Completing the square for a quadratic-plus-quartic potential on the line

(a) A particle on the line has H = −d²/dx² + V with V = 2x⁴ + x²/2 (ħ²/2m = 1). E₀ is its lowest energy among odd states. Bound E₀ from below by factorizing H, and from above by a trial state.
(b) As in (a), with V = 2x⁴ + 2x².

Bounds are rounded outwards (lower ones down, upper ones up). Gaps, and the percentages by which bounds miss, come from the rounded numbers as printed.

(a) Writing ψ = xf(|x|) makes f a radial function in 3 dimensions, with ∇²f = f″ + 2f′/x and weight x². Below, x stands for |x|.

For real W(x), integrating ‖f′ + Wf‖² by parts gives H = A†A + U, with A = d/dx + W and U = V + div W − W², where div W = W′ + 2W/x (it is enough to treat f that vanish near x = 0). As A†A ≥ 0, E₀ ≥ inf U, and a number lies under U if the difference can be written with no negative term.

With W = ax, U = 2x⁴ + (1/2 − a²)x² + 3a, and inf U is largest near a = 1.91. For W = 2x,
  div W = 6 and W² = 4x²
  U = 2x⁴ − 7x²/2 + 6
  U − 143/32 = 2x⁴ − 7x²/2 + 49/32 = 2(x² − 7/8)² ≥ 0
so E₀ ≥ 143/32 > 4.4687.

With W = bx² + ax, U = (2 − b²)x⁴ − 2abx³ + (1/2 − a²)x² + 4bx + 3a, and inf U is largest near a = 1.62 and b = 0.471. For W = 9x²/20 + 33x/20,
  div W = 9x/5 + 99/20 and W² = 81x⁴/400 + 297x³/200 + 1089x²/400
  U = 719x⁴/400 − 297x³/200 − 889x²/400 + 9x/5 + 99/20
  U − 24/5 = (x − 1)²(719x²/400 + 21x/10 + 3/20) + x³/100 + 3x²/100 ≥ 0
so E₀ ≥ 24/5 = 4.8.

Upper bound. The mean energy of any trial state is at least E₀. The state f = e^(−ax²/2) has ⟨xⁿ⁺²⟩/⟨xⁿ⟩ = (n + 3)/(2a), and kinetic energy 3a/2. So ⟨H⟩ = 3a/2 + 15/(2a²) + 3/(4a), which has a minimum near a = 2.23, and a = 7/3 gives E₀ ≤ 7/2 + 135/98 + 9/28 = 1019/196 < 5.1990.

A more flexible state does better. Take f = (1 + 2x²/3)φ with φ = e^(−3x²/2), so that f′/φ = −2x³ − 5x/3. Averaging over the normalized φ², ⟨xⁿ⁺²⟩/⟨xⁿ⟩ = (n + 3)/6, so ⟨x²⟩ = 1/2, ⟨x⁴⟩ = 5/12, ⟨x⁶⟩ = 35/72 and ⟨x⁸⟩ = 35/48. Then
  norm = ⟨4x⁴/9 + 4x²/3 + 1⟩ = 5/27 + 2/3 + 1 = 50/27
  kinetic = ⟨4x⁶ + 20x⁴/3 + 25x²/9⟩ = 35/18 + 25/9 + 25/18 = 55/9
  potential = ⟨8x⁸/9 + 26x⁶/9 + 8x⁴/3 + x²/2⟩ = 35/54 + 455/324 + 10/9 + 1/4 = 553/162
and E₀ ≤ (55/9 + 553/162)/(50/27) = 1543/300 < 5.1434.

So 4.8000 ≤ E₀ ≤ 5.1434, a gap of 6.7% of the height above the bottom of the well. Numerically (uncertified) E₀ ≈ 5.13812. On the same scale the lower bounds 4.4687 and 4.8000 miss it by 13% and 6.6%, and the upper bounds 5.1990 and 5.1434 by 1.2% and 0.10%. In the numerical state, and for the last W, ⟨A†A⟩ makes up 4% of E₀ − 24/5 and ⟨U − 24/5⟩ the other 96%.

(b) With W = ax, U = 2x⁴ + (2 − a²)x² + 3a, and inf U is largest near a = 2.18. For W = 7x/3,
  div W = 7 and W² = 49x²/9
  U = 2x⁴ − 31x²/9 + 7
  U − 11/2 = 2x⁴ − 31x²/9 + 3/2 = 2(x² − 31/36)² + 11/648 ≥ 0
so E₀ ≥ 11/2 = 5.5.

With W = bx² + ax, U = (2 − b²)x⁴ − 2abx³ + (2 − a²)x² + 4bx + 3a, and inf U is largest near a = 1.96 and b = 0.398. For W = 2x²/5 + 49x/25,
  div W = 8x/5 + 147/25 and W² = 4x⁴/25 + 196x³/125 + 2401x²/625
  U = 46x⁴/25 − 196x³/125 − 1151x²/625 + 8x/5 + 147/25
  U − 147/25 = 46x⁴/25 − 196x³/125 − 1151x²/625 + 8x/5 = x(x − 9/10)²(46x/25 + 3711/3460) + (58081/86500)x(x − 503/482)² ≥ 0
so E₀ ≥ 147/25 = 5.88.

Upper bound. The state f = e^(−ax²/2) has ⟨xⁿ⁺²⟩/⟨xⁿ⟩ = (n + 3)/(2a), and kinetic energy 3a/2. So ⟨H⟩ = 3a/2 + 15/(2a²) + 3/a, which has a minimum near a = 2.46, and a = 5/2 gives E₀ ≤ 15/4 + 6/5 + 6/5 = 123/20 = 6.15.

A more flexible state does better. Take f = (1 + 3x²/4)φ with φ = e^(−27x²/16), so that f′/φ = −81x³/32 − 15x/8. Averaging over the normalized φ², ⟨xⁿ⁺²⟩/⟨xⁿ⟩ = 4(n + 3)/27, so ⟨x²⟩ = 4/9, ⟨x⁴⟩ = 80/243, ⟨x⁶⟩ = 2240/6561 and ⟨x⁸⟩ = 8960/19683. Then
  norm = ⟨9x⁴/16 + 3x²/2 + 1⟩ = 5/27 + 2/3 + 1 = 50/27
  kinetic = ⟨6561x⁶/1024 + 1215x⁴/128 + 225x²/64⟩ = 35/16 + 25/8 + 25/16 = 55/8
  potential = ⟨9x⁸/8 + 33x⁶/8 + 5x⁴ + 2x²⟩ = 1120/2187 + 3080/2187 + 400/243 + 8/9 = 3248/729
and E₀ ≤ (55/8 + 3248/729)/(50/27) = 66079/10800 < 6.1185.

So 5.8800 ≤ E₀ ≤ 6.1185, a gap of 3.9% of the height above the bottom of the well. Numerically (uncertified) E₀ ≈ 6.11589. On the same scale the lower bounds 5.5000 and 5.8800 miss it by 10% and 3.9%, and the upper bounds 6.1500 and 6.1185 by 0.56% and 0.043%. In the numerical state, and for the last W, ⟨A†A⟩ makes up 4% of E₀ − 147/25 and ⟨U − 147/25⟩ the other 96%.